Density-matrix bounds for phosphole (C₄H₅P) as its C1–H1 and C4–H5 bonds stretch, (8e, 8o)

The model geometry is Cs, with these bond lengths in Å: C1–C2, C3–C4 1.35; C1–C4 1.44; C2–P, C3–P 1.80; C1–H1, C4–H5 1.08; C2–H2, C3–H4 1.08; P–H3 1.40. Angles: C3–P–C2 89°, H3–P–C2 97°, H2–C2–P 123°, H1–C1–C2 124°. Dihedrals: C3–P–C2–C1 7°, H2–C2–P–C3 −179°, H1–C1–C2–P 176°, H3–P–C2–C1 about 104°. From there C1–H1 and C4–H5 are set to r = 0.9, 1.08, 1.3, 1.6, 1.8, 2.2 and 2.7 Å, the pieces moving rigidly. At each point H is the Coulomb Hamiltonian of 8 electrons in the 8 natural orbitals of a ¹A′ CASSCF/6-31G solution, with 18 inner orbitals (11 a′, 7 a″) kept full. This finite model is defined by its integrals in double precision, and its lower bounds say nothing about the continuum.

Orbitals at 1.08 Å (Cs labels; main atomic weights):
1 (a′): π(C–C); C1/C4 2p 63%, C2/C3 2p 20%
2 (a′): mixed; C1/C4 2p 46%, C1/C4 2s 28%
3 (a″): σ(C1–H1, C4–H5); H1/H5 1s 45%, C1/C4 2p 39%
4 (a′): σ(C1–C4); C1/C4 2p 77%, H1/H5 1s 18%
5 (a″): σ*(C1–C4); C1/C4 2s 46%, C1/C4 2p 33%
6 (a′): σ*(C1–H1, C4–H5); H1/H5 1s 56%, C1/C4 2p 25%
7 (a″): σ*(C–C, C–H); C1/C4 2p 61%, H1/H5 1s 35%
8 (a″): π*(C–C); C1/C4 2p 68%, C2/C3 2p 23%

E(r) is H's lowest singlet eigenvalue, in millihartree (mEh) from −494.948 hartree. The correlation energy will mean its depth below the restricted Hartree–Fock solution of H that is reached from Φ, the closed-shell determinant of these orbitals with most weight in that state. How do the lower bounds hold up along this path, and do MP2 or coupled cluster fall below them?

Energy bounds are rounded outwards (lower ones down, upper ones up), and MP2, CCSD and CCSD(T) energies towards E. The bounds' gaps, and the percentages that follow, come from the printed numbers.

⟨H⟩ is linear in the one- and two-electron density matrices (the moments), so its minimum under conditions that every state obeys is a lower bound, here certified in interval arithmetic. The minimizing moments are called the optimum. With annihilators a, occupations n = a†a and their total N, ⟨B†B⟩ ≥ 0 for any linear combination B of monomials aa (D), a†a† (Q) or a†a (G). For aaa (T1) or a†aa (T2), the three-electron terms cancel in ⟨B†B + BB†⟩ ≥ 0. The moments are spin-invariant, and obey the sum rules ⟨X(N − 8)⟩ = ⟨XS_z⟩ = 0 for X = 1 or a†a.

Full CI gives the trial state Ψ (¹A′), which is numerically exact, so the gaps below are the lower bounds' own slack.
r | natural occupations | weight of Φ | correlation energy | E ≤
0.9 Å | 1.99 1.99 1.99 1.98 0.02 0.02 0.01 0.01 | 0.97 | 58.6 | 2.326
1.08 Å | 1.98 1.98 1.98 1.98 0.02 0.02 0.02 0.02 | 0.96 | 68.6 | −68.266
1.3 Å | 1.98 1.98 1.96 1.96 0.04 0.04 0.02 0.02 | 0.95 | 83.1 | −32.375
1.6 Å | 1.98 1.98 1.92 1.92 0.08 0.08 0.02 0.02 | 0.90 | 109 | 65.788
1.8 Å | 1.98 1.98 1.87 1.86 0.14 0.13 0.02 0.02 | 0.85 | 132 | 127.039
2.2 Å | 1.98 1.98 1.72 1.67 0.34 0.28 0.02 0.02 | 0.70 | 193 | 214.187
2.7 Å | 1.98 1.98 1.50 1.31 0.69 0.50 0.02 0.02 | 0.47 | 289 | 261.743

Lower bounds, with each gap as a share of the correlation energy:
r | DQ | DQG | DQG+T1 | DQG+T1+T2
0.9 Å | −212 (366%) | −2.99 (9.1%) | 1.175 (2.0%) | 2.224 (0.17%)
1.08 Å | −335 (389%) | −74.22 (8.7%) | −69.615 (2.0%) | −68.398 (0.19%)
1.3 Å | −511 (576%) | −38.86 (7.8%) | −34.122 (2.1%) | −32.556 (0.22%)
1.6 Å | −651 (658%) | 58.40 (6.8%) | 63.26 (2.3%) | 65.511 (0.25%)
1.8 Å | −680 (611%) | 118.78 (6.3%) | 123.89 (2.4%) | 126.675 (0.28%)
2.2 Å | −668 (457%) | 203.99 (5.3%) | 210.10 (2.1%) | 213.611 (0.30%)
2.7 Å | −621 (305%) | 250.15 (4.0%) | 257.53 (1.5%) | 260.965 (0.27%)
mean seconds | 0.2 | 0.4 | 1.0 | 7.2

Next is the DQG optimum, uncertified. An eigenvalue is the least value of a condition's mean square over B with coefficients of norm 1 (– if above −10⁻⁵).
r | DQG gap | largest difference from Ψ's occupations | T1 eigenvalue | T2 eigenvalue | gap closed by T1
0.9 Å | 5.316 | 0.0027 | −0.0027 | −0.0039 | 78%
1.08 Å | 5.954 | 0.0039 | −0.0032 | −0.0049 | 77%
1.3 Å | 6.485 | 0.0048 | −0.0042 | −0.0063 | 73%
1.6 Å | 7.388 | 0.0062 | −0.0065 | −0.010 | 66%
1.8 Å | 8.259 | 0.0097 | −0.0084 | −0.013 | 62%
2.2 Å | 10.197 | 0.015 | −0.015 | −0.019 | 60%
2.7 Å | 11.593 | 0.026 | −0.039 | −0.062 | 64%

At 1.08 Å, Ψ has the leading weights |22220000⟩ 0.965, |22110110⟩ 0.0036, |02220002⟩ 0.0025 (digits are occupations of that point's natural orbitals, in order). The DQG optimum violates T1, for example on orbitals 4 [σ(C1–C4)], 5 [σ*(C1–C4)], 6 [σ*(C1–H1, C4–H5)] and 7 [σ*(C–C, C–H)]. Take B₁ = a₆↑a₅↑a₄↑ and B₂ = a₇↑a₆↑a₄↑ (braces are anticommutators).
rounded mean of | Ψ | DQG
{B₁†, B₁} = n₄↑n₅↑n₆↑ + (1−n₄↑)(1−n₅↑)(1−n₆↑) = 1 − n₄↑ − n₅↑ − n₆↑ + n₄↑n₅↑ + n₄↑n₆↑ + n₅↑n₆↑ | 0.0050 | 0.0030
{B₂†, B₂} = n₄↑n₆↑n₇↑ + (1−n₄↑)(1−n₆↑)(1−n₇↑) | 0.0029 | −0.0005
{B₁†, B₂} = −[n₄↑n₆↑ − (1−n₄↑)(1−n₆↑)]a†₅↑a₇↑ = (1 − n₄↑ − n₆↑)a†₅↑a₇↑ | −0.0023 | −0.0029
The last column's −0.0005 for B₂ is already impossible, and the cross term makes it worse. For B = B₁ + B₂, ⟨B†B + BB†⟩ = 0.0030 − 0.0005 − 2×0.0029 = −0.0033, against 0.0033 in Ψ. Alone, this 2×2 block gives E ≥ −74.11, closing 1.8% of the gap.

That optimum also violates T2, for example on orbitals 1 [π(C–C)], 5 [σ*(C1–C4)] and 8 [π*(C–C)]. Take B₁ = a†₅↓a₈↑a₁↑ and B₂ = a†₈↓a₈↑a₁↑.
rounded mean of | Ψ | DQG
{B₁†, B₁} = n₁↑(1−n₅↓)n₈↑ + (1−n₁↑)n₅↓(1−n₈↑) = n₅↓ − n₁↑n₅↓ + n₁↑n₈↑ − n₅↓n₈↑ | 0.0023 | 0.0012
{B₂†, B₂} = n₁↑n₈↑(1−n₈↓) + (1−n₁↑)(1−n₈↑)n₈↓ | 0.0018 | 0.0008
{B₁†, B₂} = −[n₁↑n₈↑ − (1−n₁↑)(1−n₈↑)]a†₈↓a₅↓ = (1 − n₁↑ − n₈↑)a†₈↓a₅↓ | 0.0010 | 0.0018
In the last column the cross term's size exceeds the Cauchy–Schwarz limit √(0.0012×0.0008) = 0.0010. For B = B₁ − B₂, ⟨B†B + BB†⟩ = 0.0012 + 0.0008 − 2×0.0018 = −0.0016, against 0.0021 in Ψ. Alone, this 2×2 block gives E ≥ −74.20, closing 0.3% of the gap.

At 2.7 Å, where the DQG gap is largest in mEh, Ψ has the leading weights |22220000⟩ 0.466, |22111100⟩ 0.205, |22202000⟩ 0.144. The DQG optimum violates T2, for example on orbitals 3, 4 [σ(C1–H1, C4–H5)] and 5 [σ*(C1–H1, C4–H5)]. Take B₁ = a†₄↓a₅↑a₃↑ and B₂ = a†₃↓a₅↑a₄↑.
rounded mean of | Ψ | DQG
{B₁†, B₁} = n₃↑(1−n₄↓)n₅↑ + (1−n₃↑)n₄↓(1−n₅↑) = n₄↓ − n₃↑n₄↓ + n₃↑n₅↑ − n₄↓n₅↑ | 0.201 | 0.211
{B₂†, B₂} = (1−n₃↓)n₄↑n₅↑ + n₃↓(1−n₄↑)(1−n₅↑) | 0.036 | 0.014
{B₁†, B₂} = −[n₅↑ + (1−n₅↑)]a†₃↑a†₃↓a₄↓a₄↑ = −a†₃↑a†₃↓a₄↓a₄↑ | −0.078 | −0.092
In the last column the cross term's size exceeds the Cauchy–Schwarz limit √(0.211×0.014) = 0.054. For B = B₁ + 2B₂, ⟨B†B + BB†⟩ = 0.211 + 4×0.014 − 4×0.092 = −0.101, against 0.033 in Ψ. Alone, this 2×2 block gives E ≥ 250.36, closing 1.8% of the gap.

That optimum also violates T1, for example on orbitals 3, 4 [σ(C1–H1, C4–H5)] and 5 [σ*(C1–H1, C4–H5)]. Take B₁ = a₅↑a₃↓a₃↑ and B₂ = a₅↑a₄↓a₄↑.
rounded mean of | Ψ | DQG
{B₁†, B₁} = n₃↑n₃↓n₅↑ + (1−n₃↑)(1−n₃↓)(1−n₅↑) = 1 − n₃↑ − n₃↓ − n₅↑ + n₃↑n₃↓ + n₃↑n₅↑ + n₃↓n₅↑ | 0.199 | 0.206
{B₂†, B₂} = n₄↑n₄↓n₅↑ + (1−n₄↑)(1−n₄↓)(1−n₅↑) | 0.036 | 0.017
{B₁†, B₂} = [n₅↑ + (1−n₅↑)]a†₃↑a†₃↓a₄↓a₄↑ = a†₃↑a†₃↓a₄↓a₄↑ | 0.078 | 0.092
In the last column the cross term's size exceeds the Cauchy–Schwarz limit √(0.206×0.017) = 0.059. For B = B₁ − 2B₂, ⟨B†B + BB†⟩ = 0.206 + 4×0.017 − 4×0.092 = −0.094, against 0.031 in Ψ. Alone, this 2×2 block gives E ≥ 250.32, closing 1.5% of the gap.

MP2, CCSD (iterated from the CISD amplitudes) and CCSD(T) are floating-point values for the same H, on the restricted Hartree–Fock solution that Φ relaxes to. A value below a lower bound is marked with the first rung that shows it. Unmarked values lie above E.
r | HOMO–LUMO gap (hartree) | MP2 | CCSD | CCSD(T)
0.9 Å | 0.84 | 15.1 | 2.480 | 2.396
1.08 Å | 0.84 | −52.0 | −68.06 | −68.176
1.3 Å | 0.83 | −10.0 | −32.05 | −32.244
1.6 Å | 0.67 | 100.4 | 66.41 | 66.02
1.8 Å | 0.57 | 173.3 | 128.02 | 127.38
2.2 Å | 0.39 | 292.2 | 216.4 | 214.70
2.7 Å | 0.26 | 384.5 | 254.7 < DQG+T1 | 248.7 < DQG
CCSD is below this H's exact energy at 2.7 Å, by at least 260.965 − 254.7 = 6.265 mEh (2.2% of the correlation energy). CCSD(T) is below this H's exact energy at 2.7 Å, by at least 260.965 − 248.7 = 12.265 mEh (4.2% of the correlation energy).

One point's lower bound and another's upper bound enclose E(2.7 Å) − E(1.08 Å), which the trial energies put at 330.009.
conditions | at least | at most | width over that
DQG | 250.15 − (−68.266) = 318.416 | 261.743 − (−74.22) = 335.963 | 5.3%
DQG+T1 | 257.53 − (−68.266) = 325.796 | 261.743 − (−69.615) = 331.358 | 1.7%
DQG+T1+T2 | 260.965 − (−68.266) = 329.231 | 261.743 − (−68.398) = 330.141 | 0.28%
DQG proves that 1.08 Å is the lowest of these points in this orbital space, whereas DQ cannot rule out 0.9 Å, 1.3 Å, 1.6 Å, 1.8 Å, 2.2 Å or 2.7 Å.